A perturbation series with a proved remainder for a linear rotor in an axial field

A linear rotor has H = L² + V with V = gP and P = −cos²θ, in units of its rotational constant. E₀ is its lowest energy with L_z = 1. Enclose E₀ for every g ≥ 0.

Bounds are rounded outwards (lower ones down, upper ones up). Percentage gaps come from the rounded numbers as printed.

Writing ψ = f(θ) sin θ e^(iϕ) turns H into −∇² + V on f, where ∇²f = f″ + 3f′ cot θ, with weight sin³θ, and V gains the constant 2. Put c = cos θ ∈ [−1, 1].

For W = w(c) sin θ, E₀ lies between the extremes of the local energy of exp(−∫W), U = V + div W − W², where div W = 4cw − (1 − c²)dw/dc. Expand W = gW₁ + g²W₂, and make U constant order by order. At order k, div Wₖ must be a source's mean minus that source, where ⟨cⁿ⁺²⟩/⟨cⁿ⟩ = (n + 1)/(n + 5) and odd moments vanish.

Order 1. The source is P = −c², with mean −1/5. So div W₁ = c² − 1/5 and W₁ = (c/5) sin θ.

Order 2. The source is −W₁² = c⁴/25 − c²/25, with mean 3/875 − 1/125 = −4/875. So div W₂ = −c⁴/25 + c²/25 − 4/875 and W₂ = (4c/875 − c³/175) sin θ.

What remains is U = 2 − g/5 − 4g²/875 + g³A − g⁴W₂², with A = −2W₁W₂ = −2c⁶/875 + 18c⁴/4375 − 8c²/4375. Now
  (4375/2)A + 27/50 = −5c⁶ + 9c⁴ − 4c² + 27/50 = (c² − 3/10)²(6 − 5c²) + c²/20 ≥ 0
  1/20 − (4375/2)A = 5c⁶ − 9c⁴ + 4c² + 1/20 = 5c²(c² − 9/10)² + (1/20)(1 − c²) ≥ 0
and as |cⁿ sin θ| ≤ √(nⁿ/(n + 1)ⁿ⁺¹), |W₂| ≤ (1/875)(15√3/16 + 2) ≤ √(1/55925). So
  2 − g/5 − 4g²/875 − 27g³/109375 − g⁴/55925 ≤ E₀ ≤ 2 − g/5 − 4g²/875 + g³/43750

At three couplings, the last bounds on E₀ and their gap as a share of the second-order term are
g | lower | upper | numerical (uncertified) | size of that term | gap
1 | 1.795163 | 1.795452 | 1.795305 | 0.00457 | 6.3%
4 | 1.1064 | 1.1284 | 1.1186 | 0.0731 | 30%
16 | −4.56 | −2.27 | −2.91 | 1.17 | 196%